Temple and Lehmann bounds for a power-law potential in two dimensions, |m| = 1

In the continuum in two dimensions, H = −∇² + V(r) (ħ = 1, mass ½), with V(r) = r^(7/2). Bound the lowest level E with |m| = 1, using N-term polynomials in r times r^(3/2) e^(−2r) or in r² times r^(3/2) e^(−0.8r²) as reduced radial functions. Errors are relative to the kinetic energy.

Bounds are rounded outwards (lower ones down, upper ones up), and Temple's parameter ρ is rounded down. Errors and the gap come from the printed numbers.

Temple's bound, E ≥ ⟨H⟩ − σ²/(ρ − ⟨H⟩) with σ² = ⟨H²⟩ − ⟨H⟩², follows from (H − E)(H − ρ) ≥ 0. It needs a ρ above ⟨H⟩ and no higher than the rest of this sector's spectrum. Interval arithmetic shows V ≥ −3.076 + 3.2041r². That harmonic potential, a constant plus b²r² with b = 1.79, adds b(4n + 4) to that constant for n nodes. It therefore has its second level at −3.076 + 1.79·8 ≈ 11.244, so take ρ = 11.2. For reference, node counting gives 5.10964587 < E < 5.10964589, with a kinetic energy near 3.25. The tables give the N-term Ritz upper bound, that state's variance and Temple bound, and Lehmann's lower bound. Brackets give errors from the middle of the node count's interval.

For u = r^(3/2) e^(−2r), Hu/u = 6/r − 4 + r^(7/2). ⟨1/r⟩ = 4/3 ≈ 1.333333 and ⟨r^(7/2)⟩ = 45045√π/32768 ≈ 2.436529, so ⟨H⟩ ≈ 6.43653. The square is 36/r² − 48/r + 16 + 12r^(5/2) − 8r^(7/2) + r⁷, so ⟨H²⟩ ≈ 96.000 − 64.000 + 16.000 + 17.993 − 19.492 + 36.914 ≈ 83.415 and σ² ≈ 41.986. Temple subtracts 41.986/4.7635 ≈ 8.814.
With u normalized and ru added, the matrices of 1, H and H² are S ≈ [[1, 1], [1, 1.25]], H ≈ [[6.43653, 6.56849], [6.56849, 11.708]] and G ≈ [[83.4147, 99.452], [99.452, 311.627]]. From the unrounded entries, Ritz's equation is λ² − 26.4669λ + 128.856 ≈ 0. Lehmann's bound, the best Temple bound in the span, is the root below ρ of det(G − ρH − λ(H − ρS)), here λ² − 61.3278λ − 130.464 ≈ 0.
N | Ritz | its σ² | its Temple bound | Lehmann
1 | 6.437 (41%) | 41.99 | −2.38 (230%) | −2.38 (230%)
2 | 6.432 (41%) | 41.1 | −2.19 (225%) | −2.06 (221%)
3 | 5.53 (13%) | 32.4 | −0.19 (163%) | 2.84 (70%)
4 | 5.262 (4.7%) | 11.6 | 3.30 (56%) | 4.46 (20%)
6 | 5.175 (2.0%) | 16.5 | 2.43 (82%) | 4.68 (13%)
8 | 5.130 (0.63%) | 2.86 | 4.65 (14%) | 5.00 (3.4%)
At N = 8 (70 ms), the Ritz state's innermost 1% of probability carries 48% of σ², and its outermost 1% carries 40%.

For u = r^(3/2) e^(−0.8r²), Hu/u = 6.4 − 2.56r² + r^(7/2). ⟨r²⟩ = 5/4 = 1.25 and ⟨r^(7/2)⟩ ≈ 1.943148, so ⟨H⟩ ≈ 5.143148. The square is 40.96 − 32.768r² + 12.8r^(7/2) + 6.5536r⁴ − 5.12r^(11/2) + r⁷, so ⟨H²⟩ ≈ 40.960000 − 40.960000 + 24.872292 + 15.360000 − 23.317773 + 10.102685 ≈ 27.01720 and σ² ≈ 0.56523. Temple subtracts 0.56523/6.0569 ≈ 0.09332.
Adding r²u gives S ≈ [[1, 1.25], [1.25, 2.34375]], H ≈ [[5.14315, 6.55425], [6.55425, 18.5204]] and G ≈ [[27.0172, 37.3998], [37.3998, 189.562]]. From the unrounded entries, Ritz's equation is λ² − 18.1620λ + 66.9378 ≈ 0. Lehmann's is λ² − 22.2183λ + 86.9916 ≈ 0.
N | Ritz | its σ² | its Temple bound | Lehmann
1 | 5.1432 (1.0%) | 0.565 | 5.049 (1.9%) | 5.049 (1.9%)
2 | 5.141 (0.96%) | 0.492 | 5.059 (1.6%) | 5.074 (1.1%)
3 | 5.1127 (0.094%) | 0.0923 | 5.097 (0.39%) | 5.0998 (0.30%)
4 | 5.109686 (0.0012%) | 0.00189 | 5.10937 (0.0085%) | 5.10938 (0.0082%)
6 | 5.1096509 (0.00015%) | 0.000372 | 5.109589 (0.0018%) | 5.109599 (0.0014%)
8 | 5.10964603 (4.6×10⁻⁶%) | 0.0000104 | 5.1096443 (0.000049%) | 5.1096445 (0.000042%)
At N = 8 (70 ms), the Ritz state's innermost 1% of probability carries 12% of σ², and its outermost 1% carries 55%. The node count's ρ = 12.52 would take Lehmann's bound to 5.1096448 (0.000033%).

With ρ = 11.2, the tables give at best 5.1096445 ≤ E ≤ 5.10964603, a gap of 0.000047%.